Two electrons on a ring with two barriers

Two electrons (ħ = m = 1) move in the continuum on a ring of circumference 16, with −8 ≤ x ≤ 8, in the potential v(x) = 0.5χ[−1.5, −0.5] + 0.5χ[0.75, 1.25], where χ is 1 on its interval and 0 elsewhere. They have the softened Coulomb repulsion w(r) = 0.5/√(r² + 0.0625) along the chord r = (16/π)|sin(πΔx/16)|. E is the lowest singlet without flux. What does a flux Φ of half a quantum do?

Bounds, including those on w and one-electron levels, are rounded outwards (lower ones down, upper ones up). Tabulated gaps come from the printed numbers.

The lowest one-electron levels are:
Φ | orbital | free wavenumber | energy to first order in v | certified at least
0 | 1 | 0 | 0 + 0.047 | 0.018
0 | 2, 3 | ±(1/8)π | 0.077 + 0.047 ± 0.034 | 0.086, 0.150
0 | 4, 5 | ±(1/4)π | 0.308 + 0.047 ± 0.013 | 0.339, 0.377
½ | 1, 2 | ±(1/16)π | 0.019 + 0.047 ± 0.044 | 0.021, 0.070
Dropping w gives E ≥ 2 × 0.018 = 0.036, and w ≥ w(16/π) ≥ 0.098 raises that to 0.134.

A preliminary trial state gives E ≤ 0.22. Bazley's inequality w ≥ P[P(w + c)⁻¹P]⁻¹P − c holds for any projection P and shift c > 0. If P keeps the orbital products with energy under the cutoff 0.22 + c, all others stay at or above 0.22, and a finite matrix gives the bound. For the orbitals (1,1) alone, ⟨w⟩ ≈ 0.339 would become 1/2.403 − 0.2 ≈ 0.216 at c = 0.2. The cutoff 0.42 keeps eight singlets and gives 0.208. The best trial state's main configurations in the first eight orbitals have these uncertified weights.
orbitals | energy | in that matrix's lowest state | in the best trial state
(1,1) | 2 × 0.018 = 0.036 | 0.6848 | 0.6557
(2,2) | 2 × 0.086 = 0.172 | 0.1936 | 0.2102
(1,3) | 0.018 + 0.150 = 0.168 | 0.1056 | 0.1138
(3,3) | 2 × 0.150 = 0.300 | 0.0155 | 0.0176
(2,4) | 0.086 + 0.339 = 0.425 | left out | 0.0012
(1,5) | 0.018 + 0.377 = 0.395 | 0.0004 | 0.0004
(4,4) | 2 × 0.339 = 0.678 | left out | 0.0004
all others | – | 0.0001 | 0.0007

Rayleigh–Ritz gives upper bounds, and gaps are relative to w's effect, 0.174.
c | cutoff | states | lower | upper | gap | time
0.2 | 0.42 | 8 | 0.2089 | 0.2120 | 1.8% | 40 ms
1 | 1.22 | 25 | 0.20992 | 0.21064 | 0.41% | 40 ms
3 | 3.22 | 70 | 0.21019 | 0.21037 | 0.10% | 50 ms
10 | 10.22 | 219 | 0.210271 | 0.210295 | 0.014% | 0.11 s
30 | 30.22 | 626 | 0.2102788 | 0.2102848 | 0.0034% | 0.67 s
So 0.2102788 ≤ E ≤ 0.2102848. Even without w, the enclosures of the orbital energies would leave a gap of 1.9×10⁻⁶. The trial state has ⟨w⟩ ≈ 0.124 and largest natural occupations 1.503, 0.423, 0.072, 0.001.

The same method encloses the other states.
state | bound without w | main orbitals and weight | lower | upper | minus E
lowest triplet at Φ = 0 | 0.104 | (1,2), 98% | 0.2259669 | 0.2259719 | [0.0156821, 0.0156931]
lowest singlet at Φ = ½ | 0.042 | (1,1), 56% | 0.2226677 | 0.2226721 | [0.0123829, 0.0123933]
lowest triplet at Φ = ½ | 0.091 | (1,2), 98% | 0.2137073 | 0.2137139 | [0.0034225, 0.0034351]
The flux raises the ground state by between 0.0034225 and 0.0034351. The ground state is a singlet at Φ = 0 and a triplet at Φ = ½.

Other repulsions give:
w | ground state at Φ = 0 | at Φ = ½ | shift
0.05/√(r² + 0.0625) | singlet [0.06617, 0.06618] | singlet [0.07556, 0.07557] | [0.00938, 0.00940]
0.125/√(r² + 0.0625) | singlet [0.10065, 0.10066] | singlet [0.11204, 0.11205] | [0.01138, 0.01140]
0.25/√(r² + 0.0625) | singlet [0.14325, 0.14327] | triplet [0.15399, 0.15401] | [0.01072, 0.01076]
0.75/√(r² + 0.0625) | singlet [0.27033, 0.27035] | triplet [0.27173, 0.27174] | [0.00138, 0.00141]